Bounding an observable with 2-RDM conditions: 3 electrons in 6 orbitals of LiSi²⁺ at 1.96 Å

LiSi²⁺, with its nuclei 1.96 Å apart along z. We keep 3 electrons in 6 localized ROHF/cc-pVDZ orbitals of the doublet, and freeze the other 12. Filled in the mean field: 1 = σ(Li–Si). Half filled: 2 = pz(Si). Empty: 3 = px(Si), 4 = py(Si), 5 = px(Li), 6 = σ*(Li–Si).

H = Σ h_pq E_pq + ½ Σ (pq|rs)(E_pq E_rs − δ_qr E_ps), where E_pq = a_p†a_q + b_p†b_q, and a and b annihilate up and down electrons. Our bounds are for this finite model, defined by these rounded integrals, with h_pq = h_qp, (pq|rs) = (qp|rs) = (rs|pq) and all others zero. All energies are in millihartree.
h11 = −1913, h22 = −1569, h33 = −1502, h44 = −1502, h55 = −833, h66 = −872, h12 = 3, h16 = 101, h26 = −8, h35 = −81
(11|11) = 452, (11|22) = 399, (11|33) = 388, (11|44) = 388, (11|55) = 194, (11|66) = 239, (22|22) = 425, (22|33) = 360, (22|44) = 360, (22|55) = 175, (22|66) = 220, (33|33) = 392, (33|44) = 347, (33|55) = 176, (33|66) = 220, (44|44) = 392, (44|55) = 170, (44|66) = 220, (55|55) = 215, (55|66) = 175, (66|66) = 183
(12|12) = 85, (13|13) = 78, (14|14) = 78, (15|15) = 4, (16|16) = 20, (23|23) = 27, (24|24) = 27, (25|25) = 4, (26|26) = 8, (34|34) = 23, (35|35) = 3, (36|36) = 8, (45|45) = 1, (46|46) = 8, (56|56) = 20
(11|12) = −32, (11|16) = −58, (11|26) = 6, (11|35) = 5, (22|12) = 29, (22|16) = −41, (22|26) = 9, (22|35) = 1, (33|12) = 14, (33|16) = −43, (33|26) = 5, (33|35) = 3, (44|12) = 14, (44|16) = −43, (44|26) = 5, (44|35) = 3, (55|12) = −29, (55|16) = 1, (55|26) = −13, (55|35) = 2, (66|12) = −16, (66|16) = −11, (66|26) = −3, (66|35) = 5
(12|16) = 4, (12|26) = 3, (12|35) = −7, (13|15) = 4, (13|23) = 18, (13|25) = −11, (13|36) = −6, (13|56) = 17, (14|24) = 18, (14|46) = −6, (15|23) = −4, (15|25) = −3, (15|36) = 2, (15|56) = 6, (16|26) = −5, (16|35) = 2, (23|25) = −1, (23|36) = 1, (24|46) = 1, (25|36) = −1, (25|56) = −8, (26|35) = −1, (36|56) = 5

We want two-sided bounds on A = d3, the probability that px(Si) is doubly occupied, in the lowest doublet. Which conditions matter for it? The variational 2-RDM (two-electron reduced density matrix) lower bound, or bootstrap, is a semidefinite program. Its unknowns are the one- and two-body moments (expectation values), and it minimizes ⟨H⟩ under conditions that the true state meets. The moments that it finds, the minimizer, need not be those of any state. They can be taken real, and averaged over spin rotations and the changes of orbitals' signs that leave H unchanged. For an open shell, averaging over rotations makes the program smaller but the bound weaker. We start with the sum rules ⟨N⟩ = 3, ⟨E_pq N⟩ = 3⟨E_pq⟩ and ⟨S²⟩ = ¾, and with ⟨O†O⟩ ≥ 0 for every O that removes two electrons (the P condition), adds two (Q) or moves one (G). To bound A, we minimize ⟨A⟩ or ⟨−A⟩ instead, with the ceiling ⟨H⟩ ≤ −4247.33, which is just above the energy of CI in the configurations 210000, 012000, 010200, 100200, 102000 and 120000. We build several such CI states with the help of the exact eigenvector, and pick one with a small error. At each step we try further conditions, going on to larger ones, up to a limit, if none gains much. We shortlist them by their results, and from that list keep the cheapest that narrows the range at least two thirds as much as the best. Tables also give the gain in the energy bound.

For orbital 1, say, α1 = a1†a1, β1 = b1†b1, α1′ = 1 − α1, n1 = E11, m1 = 2 − n1, q1 = n1 − 1, S1 is its spin, and z1, s1 and d1 project on zero, single and double occupation. A configuration lists the number of electrons in each orbital. We compare with a trial state, here the lowest doublet eigenvector, at −4247.998. Its main configurations, with their weights rounded down, are 210000 97.5%, 012000 1.0%, 010200 0.98%, 100200 0.19%, 102000 0.17%, 120000 0.02%. Numbers are computed in floating point unless they are called proved. Proved bounds are rounded outwards. Unproved energies and gains can be off by 1 in their last digit, as we round them so that they add up. Working uses the printed numbers, an expectation value given without working uses the unrounded moments, and a 0 may be a small number rounded.

The trial state has ⟨A⟩ = 0.0120. Adding λA to H, made Hermitian, would change its energy by λ⟨A⟩ − ½χλ² to second order, with χ = 0.0361 per hartree. So actual states with a small extra energy g can shift ⟨A⟩ by about √(2χg). P, Q and G bound the energy by −4250.190, which is g = 2.860 below the ceiling, and that suggests a range of ±0.0144. Diagonalizing H + λA for all λ shows that actual doublet states within that g shift it by −0.0100 and +0.0193 at most.

Step 1. The range is 0.0029 to 0.0518, a width of 0.0489. We always look at the end that is further from the trial state's value. Here that is the upper end, the minimizer of ⟨−A⟩. We show a few of the moments, rounded, in units of 10⁻⁴. We mostly pick ones that differ a lot from the trial state's, or that A or a test below depends on.
moment | meaning | trial state | minimizer
d3 | px(Si) doubly occupied | 120 | 518
n3 | electrons in px(Si) | 244 | 1053
s2 | pz(Si) singly occupied | 9958 | 9238
z1 | σ(Li–Si) empty | 206 | 385
S1·S2 | spin correlation of σ(Li–Si) and pz(Si) | 0 | 139
S2·S4 | spin correlation of pz(Si) and py(Si) | 0 | 78
E31² | a pair from σ(Li–Si) to px(Si) | −2004 | −2855
Against the trial state, the minimizer changes the terms of H that move no electrons by +17.16. Among the others, it saves most on moving a pair from σ(Li–Si) to px(Si) (−6.64), then a pair from σ(Li–Si) to py(Si) (−3.04).

In the first two steps we search separately for broken equations ⟨[H, E_pq]⟩ = 0, and may reserve a numbered test for one of them, even if other kinds of test promise more. To find the other numbered tests, we scan thousands of simple inequalities at the minimizer, and pick a few that it breaks, favouring short ones with a large estimated gain.

(1) An eigenstate's energy doesn't change to first order when px(Si) is rotated into px(Li), so ⟨[H, E53]⟩ = 0. We write out the commutator's largest terms, with the moments as plain numbers, and add the others last.
⟨[H, E53]⟩ = ⟨−73.5 n3 − 210 n3E53 + 194 E53m1 − 185 E53q2 − 74 E31E51 + 170 E53 − 15 E31E32 + …⟩ = −73.5(0.1053) − 210(0.0112) + 194(0.0117) − 185(−0.0117) − 74(−0.0273) + 170(0.0118) − 15(−0.0976) + (−1.38) ≈ −1.55, which is impossible.

(2) While pz(Si) holds one electron, the other orbitals have spin 0 or 1, to make ½ in all. Then S2·S = ½(S² + S2² − (S − S2)²) is ¾ or −¼. So S2·S ≤ ¾ s2.
⟨S2·S⟩ = ⟨¾ s2 + S1·S2 + S2·S3 + S2·S4 + S2·S5 + S2·S6⟩ = ¾(9238) + 139 + 25 + 78 + (−2) + (−2) = 7166.5
⟨¾ s2 − S2·S⟩ = ¾(9238) − 7166.5 = −238, which is impossible. The trial state gives 0.3.

(3) The spin of pz(Si) can couple to σ(Li–Si) only while that holds one electron, and S1·S2 is −¾ in a singlet and ¼ in a triplet. So S1·S2 ≤ ¼ s1.
⟨¼ s1 − S1·S2⟩ = ¼(94) − 139 = −115.5, which is impossible. The trial state gives 10.5.

Erdahl's T1 condition is ⟨O†O + OO†⟩ ≥ 0 for any sum O of products of three annihilators. The three-body terms cancel. T2 is like T1, but for products of a creator followed by two annihilators. T2′ extends T2 by letting each of its two squares add its own single annihilators, on any of the same orbitals, to O. Three sets in braces give the orbitals for each of O's three factors. Doublet or quartet limits O to that spin. We can ask that a few orbitals have a positive reduced density matrix, with only the electron numbers and spins that the other orbitals can complete. Its higher moments are new unknowns, shared with any other condition on those orbitals. The Brillouin conditions are ⟨[H, E_pq]⟩ = 0, which holds in any eigenstate.
A condition's cost is its number of Lagrange multipliers: one for an equation or inequality, and r(r + 1)/2 for each spin block with r rows, which makes 2034 for P, Q and G.
condition | cost | energy gain | least ⟨A⟩ | greatest ⟨A⟩ | width
(1) alone | 1 | 0.000 | 0.0029 | 0.0515 | 0.0486
(2) alone | 1 | 0.153 | 0.0030 | 0.0406 | 0.0376
(2) for every choice of orbitals | 6 | 1.077 | 0.0038 | 0.0308 | 0.0270
density matrix of {1,2} | 14 | 1.185 | 0.0042 | 0.0362 | 0.0320
Brillouin conditions | 15 | 0.000 | 0.0029 | 0.0515 | 0.0486
T1 on {1}{3}{1,2,4} | 18 | 0.345 | 0.0029 | 0.0365 | 0.0336
doublet T2 on {1,2}†{1}{1,2} | 21 | 1.091 | 0.0040 | 0.0382 | 0.0342
T2 on {1,2}†{1}{1,2} | 24 | 1.091 | 0.0040 | 0.0382 | 0.0342
T2′ on {1}†{2}{1,2} | 29 | 1.062 | 0.0040 | 0.0391 | 0.0351
(3) for every choice of orbitals | 30 | 0.909 | 0.0038 | 0.0388 | 0.0350
The Brillouin conditions close 0% of the energy gap, and 1% of the range. We keep (2) for every choice of orbitals.

Step 2. We look at the upper end, the minimizer of ⟨−A⟩.
moment | meaning | trial state | minimizer
d3 | px(Si) doubly occupied | 120 | 308
n3 | electrons in px(Si) | 244 | 679
m1n3 | holes in σ(Li–Si) times electrons in px(Si) | 453 | 1046
E21 | an electron from σ(Li–Si) to pz(Si) | 86 | 194
E31² | a pair from σ(Li–Si) to px(Si) | −2004 | −2680

(4) An eigenstate's energy doesn't change to first order when pz(Si) is rotated into σ(Li–Si), so ⟨[H, E12]⟩ = 0.
⟨[H, E12]⟩ = ⟨29 − 29 s2 − 461 E21 + 51 E31E32 − 18 E31² − 18 E41² − 30.5 m1 + …⟩ = 29 − 29(0.9767) − 461(0.0194) + 51(−0.1013) − 18(−0.268) − 18(−0.2146) − 30.5(0.0761) + (−1.41) ≈ −8.48, which is impossible.

(5) X = α3 + β4 + α5 + α6 − α1′ takes integer values, so X(X − 1) ≥ 0.
⟨½X(X − 1)⟩ = ⟨α1′ − α1′α3 − α1′β4 − α1′α5 − α1′α6 + α3β4 + α3α5 + α3α6 + β4α5 + β4α6 + α5α6⟩ = 380 − 265 − 131 − 5 − 2 + 12 + 1 + 0 + 1 + 0 + 0 = −9, which is impossible. The trial state gives 1.7.

Braces limit O to some orbitals.
To search for good orbitals for a type of condition, we estimate the gains of many choices for the end that we look at, solve with up to three of the most promising, and list the best for that end. Other candidates may just take the orbitals of a numbered test. In all we solve with 14 conditions, and list 7.
condition | cost | energy gain | least ⟨A⟩ | greatest ⟨A⟩ | width
(5) alone | 1 | 0.008 | 0.0039 | 0.0304 | 0.0265
(4) alone | 1 | 0.052 | 0.0038 | 0.0295 | 0.0257
Brillouin conditions | 15 | 0.053 | 0.0038 | 0.0295 | 0.0257
T1 on {1,2,3} | 37 | 0.037 | 0.0038 | 0.0290 | 0.0252
density matrix of {1,2,3} | 70 | 0.894 | 0.0055 | 0.0217 | 0.0162
quartet T2 on {1,2}†{1,4,5}{3,4,5} | 78 | 0.078 | 0.0039 | 0.0307 | 0.0268
T2 on {1,2}†{1,3}{1,2,3} | 157 | 0.453 | 0.0047 | 0.0257 | 0.0210
We keep the density matrix of {1,2,3}.

For comparison, we add whole conditions to P, Q and G in place of ours.
condition | cost | energy gap | width | width with the Brillouin conditions too
all of T1 | 2695 | 1.471 | 0.0291 | 0.0290
all of T2′ | 30201 | 0.006 | 0.0145 | 0.0144

For the member of the multiplet with Sz = S, which S₊ annihilates, instead of the average over rotations, P, Q and G alone would cost 5772 and leave an energy gap of 0.004.

For the conditions that we kept, the Lagrange multipliers write A and −A as constants plus terms with nonnegative expectation values (sum-of-squares certificates, too long to print). Rounding them and the trial state, checking in exact arithmetic and rounding the result outwards proves 0.0054 ≤ ⟨A⟩ ≤ 0.0218.